Entropy of a three-state model with exclusions up to second neighbours on the square lattice

Each site of the infinite square lattice is in one of the states a, b, c. Nearest neighbours may not form the pair bc, and diagonal neighbours may not form the pairs aa or bb, in either order. All allowed configurations have weight 1. Bound κ = lim Z^(1/N), where Z sums these weights on a rectangle of N sites with free boundaries. The entropy per site is ln κ.

Bounds are rounded outwards (lower ones down, upper ones up), and the gaps between them come from the printed numbers.

Let λₙ and μₙ be the growth factors of Z per row on an open strip and on a cylinder, with rows of n sites. Building Z column by column instead uses a matrix S that is symmetric, because the weights are mirror symmetric. Rayleigh's principle for S, with half of a strip as trial vector, gives κ^(n−m) ≥ λₙ/λₘ for odd m < n, and tr Sⁿ gives κⁿ ≤ μₙ for even n (Calkin–Wilf).

Each growth factor is the top eigenvalue of a transfer matrix T. Rows equivalent under spatial symmetry form one class, as do those joined by a slash, which continue alike. Entry (i, j) sums the weights of all rows of class j that can follow one of class i. Rows that are forbidden, or that nothing can follow, are left out.

Strip of 1, on a, b, c: T = [1 1 1; 1 1 0; 1 0 1] has the characteristic factor x² − 2x − 1, so λ₁ = 1 + √2 ≈ 2.4142.
Strip of 2, on aa, ab, ac, bb, cc: T = [0 0 0 1 1; 0 1 0 0 0; 0 0 1 0 1; 1 0 0 0 0; 1 0 2 0 1] has the characteristic factor x³ − x² − 4x − 1, so λ₂ ≈ 2.6511. Closing it changes nothing, so μ₂ = λ₂.
Strip of 3, on aaa, aac, aba, aca/acc, bab, bac, bbb, cac, ccc: T = [0 0 0 0 0 0 1 0 1; 0 0 0 0 0 0 0 0 1; 0 0 1 0 0 0 0 0 0; 0 0 0 3 0 0 0 0 1; 0 0 0 0 1 0 0 0 0; 0 0 0 0 0 1 0 0 0; 1 0 0 0 0 0 0 0 0; 0 0 0 0 0 0 0 1 1; 1 2 0 3 0 0 0 1 1] has the characteristic factor x⁵ − 4x⁴ − 5x³ + 15x² + 5x − 6, so λ₃ ≈ 4.3072.
Cylinder of 3, on aaa, aac, acc, bbb, ccc: T = [0 0 0 1 1; 0 0 0 0 1; 0 0 1 0 1; 1 0 0 0 0; 1 3 3 0 1] has the characteristic factor x⁴ − x³ − 8x² − 2x + 3, so μ₃ ≈ 3.4288.
Strip of 4, on aaaa, aaac/caac, aaca/aacc, abab, abac, acab/bacc, acac/cacc, acca, accc, bbbb, cccc: T = [0 0 0 0 0 0 0 0 0 1 1; 0 0 0 0 0 0 0 0 0 0 1; 0 0 0 0 0 0 0 0 1 0 1; 0 0 0 1 0 0 0 0 0 0 0; 0 0 0 0 1 0 0 0 0 0 0; 0 0 0 0 0 2 0 0 0 0 0; 0 0 0 0 0 0 2 0 1 0 1; 0 0 0 0 0 0 0 1 2 0 1; 0 0 2 0 0 0 2 1 2 0 1; 1 0 0 0 0 0 0 0 0 0 0; 1 3 4 0 0 0 4 1 2 0 1] has the characteristic factor x⁸ − 6x⁷ − 9x⁶ + 54x⁵ − 17x⁴ − 75x³ + 38x² + 24x − 12, so λ₄ ≈ 6.1577.
Cylinder of 4, on aaaa, aaac/aacc, abab, abac, acac/accc, bbbb, cccc: T = [0 0 0 0 0 1 1; 0 0 0 0 0 0 1; 0 0 1 0 0 0 0; 0 0 0 1 0 0 0; 0 0 0 0 3 0 1; 1 0 0 0 0 0 0; 1 8 0 0 6 0 1] has the characteristic factor x⁵ − 4x⁴ − 13x³ + 31x² + 11x − 24, so μ₄ ≈ 5.3056.
Cylinder of 6, on aaaaaa, aaaaac/aaaacc/aacaac, aaacac/aaaccc/aacacc, aacccc, ababab, ababac, abacac/abaccc, acacac/acaccc, accacc, accccc, bbbbbb, cccccc: T = [0 0 0 0 0 0 0 0 0 0 1 1; 0 0 0 0 0 0 0 0 0 0 0 1; 0 0 0 0 0 0 0 0 0 1 0 1; 0 0 0 1 0 0 0 0 0 2 0 1; 0 0 0 0 1 0 0 0 0 0 0 0; 0 0 0 0 0 1 0 0 0 0 0 0; 0 0 0 0 0 0 2 0 0 0 0 0; 0 0 0 0 0 0 0 4 0 3 0 1; 0 0 0 0 0 0 0 0 1 2 0 1; 0 0 4 2 0 0 0 4 1 4 0 1; 1 0 0 0 0 0 0 0 0 0 0 0; 1 15 24 6 0 0 0 8 3 6 0 1], so μ₆ ≈ 11.657.

Each eigenvalue lies between a Rayleigh quotient and the largest ratio (Tv)ᵢ/vᵢ of a positive vector (Collatz–Wielandt), and what follows uses those enclosures unrounded, or the exact values. The table takes the best m, and gives the least gap so far in ln κ over the entropy, Δ ≈ 0.407 per site.
n | m | κ ≥ | κ ≤ | gap/Δ | time
2 | 1 | 1.0981 | 1.6283 | 97% | <0.01 s
3 | 1 | 1.3356 | – | 49% | <0.01 s
4 | 3 | 1.4296 | 1.5177 | 15% | <0.01 s
5 | 3 | 1.4881 | – | 4.8% | <0.01 s
6 | 3 | 1.4844 | 1.5058 | 2.9% | <0.01 s
7 | 5 | 1.4978 | – | 1.3% | <0.01 s
8 | 5 | 1.4964 | 1.5037 | 0.97% | 0.07 s
9 | 7 | 1.5011 | – | 0.43% | 0.07 s
10 | 7 | 1.5006 | 1.5033 | 0.36% | 1 s
11 | 9 | 1.50238 | – | 0.15% | 0.8 s
12 | 9 | 1.50221 | 1.50309 | 0.12% | 9 s

Parity matters here: λ₃/λ₂ = 1.625 exceeds κ. The trial vector may also weight the states a, b, c along each side of the strip: (1, 0, 2) lifts √(λ₃/λ₁) from 1.3356 to 1.4977, and (1, 0, 2) lifts √(λ₅/λ₃) from 1.48819 to 1.50289.

Altogether 1.50289 ≤ κ ≤ 1.50309, so 0.40738 ≤ ln κ ≤ 0.40753. With activities exp(∓0.05) for state a, μ₁₂ gives κ ≤ 1.48631 and κ ≤ 1.52039. By convexity, with κ ≥ 1.50289, its share ρ of the sites obeys 0.2218 ≤ ρ ≤ 0.2316.